The Hartree–Fock weight in boroxine, from energy moments

Boroxine, B₃H₃O₃, is the planar ring O–BH–O–BH–O–BH, numbered 1 to 6 in that order. The ring atoms lie on a circle in the yz plane, with z pointing from its centre to O1 and numbers increasing from +z towards +y, and outside bonds are radial. Its bonds, and their symmetric copies, are O1–B2 = 1.37 and B–H = 1.19 Å. Ĥ is the Coulomb Hamiltonian of 6 π electrons (36 more are frozen) in 6 orbitals: π₁² π₂² π₃² of Hartree–Fock (RHF) in cc-pVDZ, and the 3 virtual π combinations closest to the STO-3G space. Its rounded integrals define a finite-basis problem, not the continuum one. Energies are in mEh, with totals counted from E(RHF) = −300.708 Eh. The Fock levels are π₁ −640, π₂ −544, π₃ −544, π₄ 231, π₅ 231 and π₆ 352. Percentages are uncertified weights of vectors in excitations i → a of the RHF determinant (only the largest are listed).

ψ is the lowest of 95 ¹A₁ states (in C₂v), with energy E₀. Bound w = |⟨Φ|ψ⟩|², for the RHF determinant Φ, from its Lanczos coefficients a_k (diagonal) and b_k, which encode its energy moments, and a sharp floor under the second level. Bounds are rounded outwards. Widths are taken from the printed bounds; other table entries, intermediate steps and diagnostics use unrounded values.

As exceptions, (V/D)², the share of the variance and the share of the slack come from the printed numbers.

The second ¹A₁ level (42% π₃ → π₅), rounded down, is β = 461. A verified Cholesky factorization of Ĥ − β plus a rank-one term proves that only ψ lies below it (this step needs the whole matrix, and is not timed below). So w is Φ's whole weight below 461. These are the heaviest excitations in ψ, each with the norm V and mean energy D of its part of ĤΦ, and the first-order weight (V/D)² (all uncertified):
excitation | coupling V | energy D | (V/D)² | weight in ψ
π₁ π₃ → π₅ π₆ | 55 | 1527 | 0.0013 | 0.0019
π₁ π₂ → π₄ π₆ | 55 | 1527 | 0.0013 | 0.0019
π₂ π₃ → π₄ π₅ | 32 | 974 | 0.0011 | 0.0019
π₃² → π₆² | 49 | 1362 | 0.0013 | 0.0013
π₂² → π₆² | 49 | 1362 | 0.0013 | 0.0013

Their V² make up 57% of the variance, b₁² = 144.78². With a₁ = 0, Cantelli's inequality gives w ≥ 461²/(461² + 144.78²) ≈ 0.910. Next, a₂ = 1384.07, so the Ritz values are 692.035 ∓ √(692.035² + 144.78²) = −14.98 and 1399.05. As E₀ is below the first, averaging (Ĥ − 1399.05)² in Φ gives w ≤ (144.78² + 1399.05²)/1414.03² ≈ 0.9895 (Gauss). For the other side, the pivots of the Lanczos matrix minus β start from d₁ = −461, with d₂ = 1384.07 − 461 + 144.78²/461 = 968.5. Closing the chain with a* = β + b₂²/d₂ = 461 + 358.02²/968.5 = 593.3 makes β an eigenvalue, with the levels −17.6, 461 and 1534 (Gauss–Radau) and the lowest eigenvector (1, −0.1215, 0.0712). No spectrum with these moments has less weight below β (Chebyshev–Markov–Stieltjes), so w ≥ 1/(1 + 0.1215² + 0.0712²) ≈ 0.9805.

Repeating this for 7 steps (0.2 ms to find a_k and b_k), the lowest levels also enclose E₀ (Lehmann, Ritz). The last column uses the uncertified w = 0.98466:
k | a_k | b_k | d_k | a* | E₀ ≥ | E₀ ≤ | w ≥ | w ≤ | width/(1 − w)
1 | 0 | 145 | −461 | 416 | −45.5 | 0 | 0.910 | 1 | 5.9
2 | 1384 | 358 | 969 | 593 | −17.6 | −14.9 | 0.9805 | 0.9895 | 0.59
3 | 1282 | 787 | 688 | 1361 | −16.78 | −16.10 | 0.9836 | 0.9869 | 0.22
4 | 2191 | 926 | 830 | 1494 | −16.62 | −16.44 | 0.9844 | 0.9856 | 0.078
5 | 2014 | 663 | 520 | 1308 | −16.591 | −16.559 | 0.98461 | 0.98487 | 0.017
6 | 1883 | 734 | 576 | 1396 | −16.5856 | −16.5792 | 0.984654 | 0.984714 | 0.0039
7 | 1842 | 641 | 446 | 1381 | −16.5848 | −16.5836 | 0.984661 | 0.984674 | 0.00085

At k = 3, 32% of the slack is in the lower bound, whose spectrum puts 0.0070 at 461. The true second level has 0.0041, and the heaviest excited levels have 0.0041 at 462 (42% π₃ → π₅), 0.0017 at 1191 (14% π₁ π₂ → π₄ π₅) and 0.0033 at 1545 (18% π₁² → π₆²), uncertified. Lowering β to 222 or 79 would leave w ≥ 0.976 or 0.935. Knowing E₀ = −16.58 would give Eckart's w ≥ 461/477.58 ≈ 0.965, and Gordon's w ≤ 1/(1 + (16.58/144.78)²) ≈ 0.988, and then [0.9839, 0.9852] at k = 2, [0.98452, 0.98480] at k = 3 and [0.984633, 0.984688] at k = 4.